Eight spin-polarized electrons on Haldane's sphere at 2l = 34 with Coulomb repulsion in graphene's n = 1 level

N = 8 spin-polarized electrons share the 35 orbitals of one Landau level on a sphere, a finite shell with l = 17. That is one flux quantum below the value 2l = 5 N − 5 of Laughlin's ν = 1/5 state. With n_m the number of pairs of angular momentum 2l − m (m odd), and Haldane's pseudopotentials V_m as coefficients,
H = 0.5218 n₁ + 0.3162 n₃ + 0.2457 n₅ + 0.2104 n₇ + 0.1884 n₉ + 0.1733 n₁₁ + 0.1622 n₁₃ + 0.1537 n₁₅ + 0.1471 n₁₇ + 0.1419 n₁₉ + 0.1377 n₂₁ + 0.1344 n₂₃ + 0.1318 n₂₅ + 0.1299 n₂₇ + 0.1284 n₂₉ + 0.1274 n₃₁ + 0.1269 n₃₃.
These are the rounded values for 1/r (in units of e²/εℓ) in graphene's n = 1 level (equal parts of n = 0 and n = 1), with r the chord in magnetic lengths ℓ and radius √(33/2). There is no neutralizing background. Bound the ground-state energy E.

Bounds are rounded outwards (lower ones down, upper ones up), and the certificate's constant down. Gaps come from the printed numbers, and the shares of the excess are rounded to sum to 100%.

The 17 numbers n_m ≥ 0 sum to 28. Spread evenly over the pair states they give 6.361, the mean energy of all 2.4×10⁷ states. The occupations 10000000001111000000000000001110000 of the L_z orbitals give E ≤ 5.490. An unrestricted determinant (0.4 s) gives E ≤ 5.250. The best vector in 361,384 occupation states (72 s) gives E ≤ 5.151. Gaps to the best upper bound are given as shares of the 1.210 gained below that mean.

Minimizing ⟨H⟩ over mean n_m, under conditions that every state obeys, bounds E from below. The rank-k density multipole has the square G_k = 8 + 2 Σ R_k(m) n_m ≥ 0, where the 6j symbol in R_k(m) = 35(−1)^m{17 17 34−m; 17 17 k} makes it a polynomial in x = (34 − m)(35 − m)/612 − 1: R₁ = x, R₂ = (612 x² + x − 204)/407.
With G₁ alone, the minimum 4.757 has n₁₁ = 292/15 and n₁₃ = 128/15, where R₁ ≈ −0.098, −0.245 and G₁ = 0. Dually, with rounded multipliers, every V_m ≥ 0.1807 + 0.0755 R₁, and Σ R_k n_m ≥ −4, so E ≥ 28·0.1807 − 4·0.0755 ≥ 4.757.
With G₁ and G₂ alone, the minimum 5.009 has n₇ ≈ 5.66, n₉ ≈ 15.99 and n₃₃ ≈ 6.35, where R₂ ≈ −0.417, −0.495, 0.990 and G₁ = G₂ = 0. Dually, again with rounded multipliers, every V_m ≥ 0.1999 + 0.1103 R₁ + 0.0372 R₂, so E ≥ 28·0.1999 − 4·0.1475 ≥ 5.007.
With G₁, …, G₃ alone, the minimum 5.075 has n₇ ≈ 16.58, n₉ ≈ 0.474, n₂₁ ≈ 8.01 and n₂₃ ≈ 2.93, where R₃ ≈ −0.326, −0.097, 0.190, −0.027 and G₁ = G₂ = G₃ = 0.
With G₁, …, G₈ alone, the minimum 5.078 has n₅ ≈ 0.419, n₇ ≈ 16.04, n₁₅ ≈ 1.97, n₂₁ ≈ 3.74 and n₂₃ ≈ 5.83, where R₇ ≈ 0.096, −0.285, 0.090, −0.160, 0.164 and G₁ = G₂ = G₃ = G₇ = 0.
Each row gives the bound, and the multipole that its minimum violates most, both from unrounded n_m.
conditions | E ≥ | gap | worst multipole | time
G_k, k ≤ 1 | 4.757 | 33% | G₂ = −18 | <1 ms
G_k, k ≤ 2 | 5.009 | 12% | G₇ = −12 | <1 ms
G_k, k ≤ 3 | 5.075 | 6.3% | G₁₂ = −3.4 | 1 ms
G_k, k ≤ 4 | 5.075 | 6.3% | G₁₂ = −3.4 | 1 ms
G_k, k ≤ 5 | 5.075 | 6.3% | G₁₂ = −3.4 | 2 ms
G_k, k ≤ 6 | 5.075 | 6.3% | G₁₂ = −3.4 | 2 ms
G_k, k ≤ 8 | 5.078 | 6.0% | G₁₉ = −1.8 | 2 ms
G_k, k ≤ 10 | 5.078 | 6.0% | G₁₉ = −1.8 | 3 ms
G_k, k ≤ 12 | 5.079 | 6.0% | G₁₉ = −2.1 | 6 ms
G_k, k ≤ 16 | 5.079 | 6.0% | G₁₉ = −2.1 | 9 ms
G_k, k ≤ 20 | 5.080 | 5.9% | all ≥ 0 | 30 ms
Onsager's choice, subtracting the potential's own multipole expansion, gives 4.304 (gap 70%).

A rounded certificate for the full linear program subtracts
0.0668 G₁ + 0.0313 G₂ + 0.0103 G₃ + 0.0009 G₇ + 0.0004 G₁₂ + 0.0004 G₁₉ + 0.0005 G₂₀
from H, leaving the constant −0.88480 and pair energies ≥ 0.21296. So E ≥ 28·0.21296 − 0.88480 ≥ 5.078. The best trial state's excess of 0.073 over that sits, by unrounded values, in G₃ (28%), G₂ (21%), n₃ (13%), G₇ (8%), G₁ (6%) and G₁₂ (5%), with the other 19% in smaller terms. The unrounded certificate, which isn't printed, proves the stronger 5.080.

For cubic O, O†O + OO† has no three-body part, so it constrains the n_m too. Its positivity for O = a†a†a† (T1: 47 blocks up to 6×6, 0.1 s) leaves the bound as it is. Adding O = a†a†a (T2: 51 blocks up to 17×17, 0.5 s) gives 5.116 (gap 2.9%). In all, 5.116 ≤ E ≤ 5.151, with the lower bound from the run with T2, whose own certificate isn't printed.

The mean n_m for m ≤ 19 at each optimum, and the structure factor from all the unrounded n_m (uncertified):
m | x | spread evenly | linear program | + T1, T2 | best trial
1 | 0.83 | 3.15 | 0 | 0 | 0.0004
3 | 0.62 | 2.96 | 0 | 0.00 | 0.44
5 | 0.42 | 2.78 | 0.55 | 4.77 | 5.21
7 | 0.24 | 2.59 | 15.81 | 6.64 | 5.05
9 | 0.06 | 2.40 | 0 | 3.51 | 3.27
11 | −0.10 | 2.21 | 0 | 1.63 | 2.02
13 | −0.25 | 2.02 | 0 | 0.88 | 1.41
15 | −0.38 | 1.84 | 2.06 | 0.75 | 1.27
17 | −0.50 | 1.65 | 0.04 | 1.26 | 1.40
19 | −0.61 | 1.46 | 0.42 | 1.69 | 1.63
G_k/8 for k = 1, …, 12, linear program: 0, 0, 0, 0.89, 3.09, 0.71, 0, 0.45, 1.15, 2.44, 1.00, 0.
+ T1, T2: 0.00, 0.03, 0.15, 1.03, 2.27, 0.87, 0.66, 0.72, 0.96, 1.17, 1.11, 1.05.
Best trial: 0.01, 0.06, 0.25, 1.05, 1.88, 1.05, 0.84, 0.76, 0.88, 1.05, 1.11, 1.12.

Adding ⟨H⟩ ≤ 5.152 (just above the upper bound) and extremizing each quantity proves that every ground state has ⟨n₁⟩ ≤ 0.21, ⟨n₃⟩ ≤ 1.38, 3.72 ≤ ⟨G₅⟩ ≤ 22.24 and G₁ ≤ 0.542. As L(L + 1) = 306 G₁, its angular momentum is L ≤ 12, out of a possible 108.